Quantum Max Cut on a graph with 11 vertices and 20 edges

On 11 qubits, hᵢⱼ = (1 − SWAPᵢⱼ)/2 projects on a singlet. Bound the top eigenvalue λ of Σ hᵢⱼ over the 20 edges 1–2, 1–3, 1–7, 2–3, 2–8, 3–4, 3–9, 4–5, 4–6, 4–7, 5–6, 5–11, 6–7, 6–10, 7–8, 8–9, 8–11, 9–10, 9–11, 10–11.

Bounds are rounded outwards (lower ones down, upper ones up). Percentages come from the printed bounds, and the share of λ that the matching achieves is rounded down.

Any state's score bounds λ from below. A maximum cut, {1,2,4,6,9,11} | {3,5,7,8,10}, misses 1–2, 4–6, 7–8, 9–11, and scores 16/2 as a product state. Singlets on the matching 2–8, 3–9, 4–7, 5–11, 6–10 leave 1/4 on the other edges, and score 5 + 15/4 = 8.75.

From above, a star of d edges has Σh ≤ (d+1)/2, so the positive parts of 2⟨h⟩ − 1 form a fractional matching. Its dual, yᵢ + yⱼ ≥ 1 with y = 1/2 on every vertex, gives λ ≤ (20 + 5.5)/2 = 12.75.

Squares of Hermitian operators are nonnegative, and expand by h² = h and {hᵢⱼ, hᵢₖ} = (hᵢⱼ + hᵢₖ − hⱼₖ)/2. Images are under (1 2)(4 9)(5 10)(6 11)(7 8).
  (5 − 3(h₁,₂ + h₁,₇) − 2h₁,₃)² = 25 − 13.5(h₁,₂ + h₁,₇) − 10h₁,₃ − 3(h₂,₃ + h₃,₇) − 4.5h₂,₇, weight 6, 2 images
  (5 − (h₁,₃ + h₂,₃) − 3(h₃,₄ + h₃,₉))² = 25 − 5.5(h₁,₃ + h₂,₃) − 13.5(h₃,₄ + h₃,₉) − 0.5h₁,₂ − 1.5(h₁,₄ + h₁,₉ + h₂,₄ + h₂,₉) − 4.5h₄,₉, weight 16
  (9 − 4(h₃,₄ + h₄,₅ + h₄,₆ + h₄,₇))² = 81 − 32(h₃,₄ + h₄,₅ + h₄,₆ + h₄,₇) − 8(h₃,₅ + h₃,₆ + h₃,₇ + h₅,₆ + h₅,₇ + h₆,₇), weight 3, 2 images
  (2 − (h₄,₅ + h₅,₆ + h₅,₁₁))² = 4 − 2(h₄,₅ + h₅,₆ + h₅,₁₁) − 0.5(h₄,₆ + h₄,₁₁ + h₆,₁₁), weight 94, 2 images
  (6 − 3(h₄,₆ + h₆,₁₀) − 2(h₅,₆ + h₆,₇))² = 36 − 16.5(h₄,₆ + h₆,₁₀) − 12(h₅,₆ + h₆,₇) − 3(h₄,₅ + h₄,₇ + h₅,₁₀ + h₇,₁₀) − 4.5h₄,₁₀ − 2h₅,₇, weight 8, 2 images
  (10 − 5h₁,₇ − 4(h₄,₇ + h₆,₇) − 3h₇,₈)² = 100 − 47.5h₁,₇ − 40(h₄,₇ + h₆,₇) − 31.5h₇,₈ − 10(h₁,₄ + h₁,₆) − 7.5h₁,₈ − 8h₄,₆ − 6(h₄,₈ + h₆,₈), weight 5, 2 images
  (3 − 2(h₁,₂ + h₁,₃ + h₂,₃))² = 9 − 6(h₁,₂ + h₁,₃ + h₂,₃), weight 25
  (3 − 2(h₄,₅ + h₄,₆ + h₅,₆))² = 9 − 6(h₄,₅ + h₄,₆ + h₅,₆), weight 2, 2 images
The weighted sum is ≥ 0, with constant 2×6×25 + 16×25 + 2×3×81 + 2×94×4 + 2×8×36 + 2×5×100 + 25×9 + 2×2×9 = 3775. Dropping non-edges, each coefficient of −h should reach 320:
  1–2: 2×6×13.5 + 16×0.5 + 25×6 = 320
  1–3, 2–3: 6×10 + 6×3 + 16×5.5 + 25×6 = 316, short by 4 each
  1–7, 2–8: 6×13.5 + 5×47.5 = 318.5, short by 1.5 each
  3–4, 3–9: 16×13.5 + 3×32 = 312, short by 8 each
  4–5, 9–10: 3×32 + 94×2 + 8×3 + 2×6 = 320
  4–6, 9–11: 3×32 + 94×0.5 + 8×16.5 + 5×8 + 2×6 = 327
  4–7, 8–9: 3×32 + 8×3 + 5×40 = 320
  5–6, 10–11: 3×8 + 94×2 + 8×12 + 2×6 = 320
  5–11, 6–10: 94×2 + 8×16.5 = 320
  6–7, 8–11: 3×8 + 8×12 + 5×40 = 320
  7–8: 2×5×31.5 = 315, short by 5
Since h ≤ 1, λ ≤ (3775 + 32)/320 < 11.8969.

Diagonalization certifies 10.58673 ≤ λ ≤ 10.58674. Measured from the lower end, the stars are 20% off and these squares 12%. At level k of a hierarchy, a semidefinite program finds the best sum of squares of degree-k polynomials in Paulis or swaps:
  Pauli level 1 (30 moments): λ ≤ 14.5239, 37% off
  swap level 1 (540 moments, 0.1 s): λ ≤ 11.0133, 4.0% off
  Pauli level 2 (540 moments, 0.4 s): λ ≤ 10.7767, 1.8% off
  swap level 1 plus products of two edges (2848 moments, 14 s): λ ≤ 10.58708, 0.0033% off

Uncertified ⟨h⟩ at swap level 1 (in brackets, the top eigenstate), for one edge of each symmetry class: 0.61 (0.36) on 1–2, 0.41 (0.48) on 1–3, 0.72 (0.78) on 1–7, 0.67 (0.64) on 3–4, 0.56 (0.48) on 4–5, 0.28 (0.11) on 4–6, 0.55 (0.57) on 4–7, 0.58 (0.69) on 5–6, 0.71 (0.71) on 5–11, 0.50 (0.44) on 6–7, 0.46 (0.41) on 7–8. The relaxation puts 17.818 on the 55 pairs within {1…11}, where a total spin ≥ 1/2 allows (11 − 1)(11 + 3)/8 = 17.5. That constraint alone gives 10.8881, closing 29% of the gap.

Total spin 11/2 scores 0. For each lower total spin S, the top eigenvalue, and its bound from swap level 1 with ⟨hS²⟩ = S(S+1)⟨h⟩ imposed:
  S = 9/2, irrep [10,1], dimension 11 − 1 = 10: x/2 ≈ 3.071, where x⁴ − 17x³ + 103x² − 259x + 221 = 0; bound 3.282
  S = 7/2, irrep [9,2], dimension 55 − 11 = 44: 5.843; bound 6.228
  S = 5/2, irrep [8,3], dimension 165 − 55 = 110: 8.048; bound 8.484
  S = 3/2, irrep [7,4], dimension 330 − 165 = 165: 9.567; bound 10.021
  S = 1/2, irrep [6,5], dimension 462 − 330 = 132: 10.587; bound 10.887
Only S = 1/2 has a bound reaching λ.

By the printed squares alone, the matching achieves 8.75/11.8969 ≥ 73.5% of λ.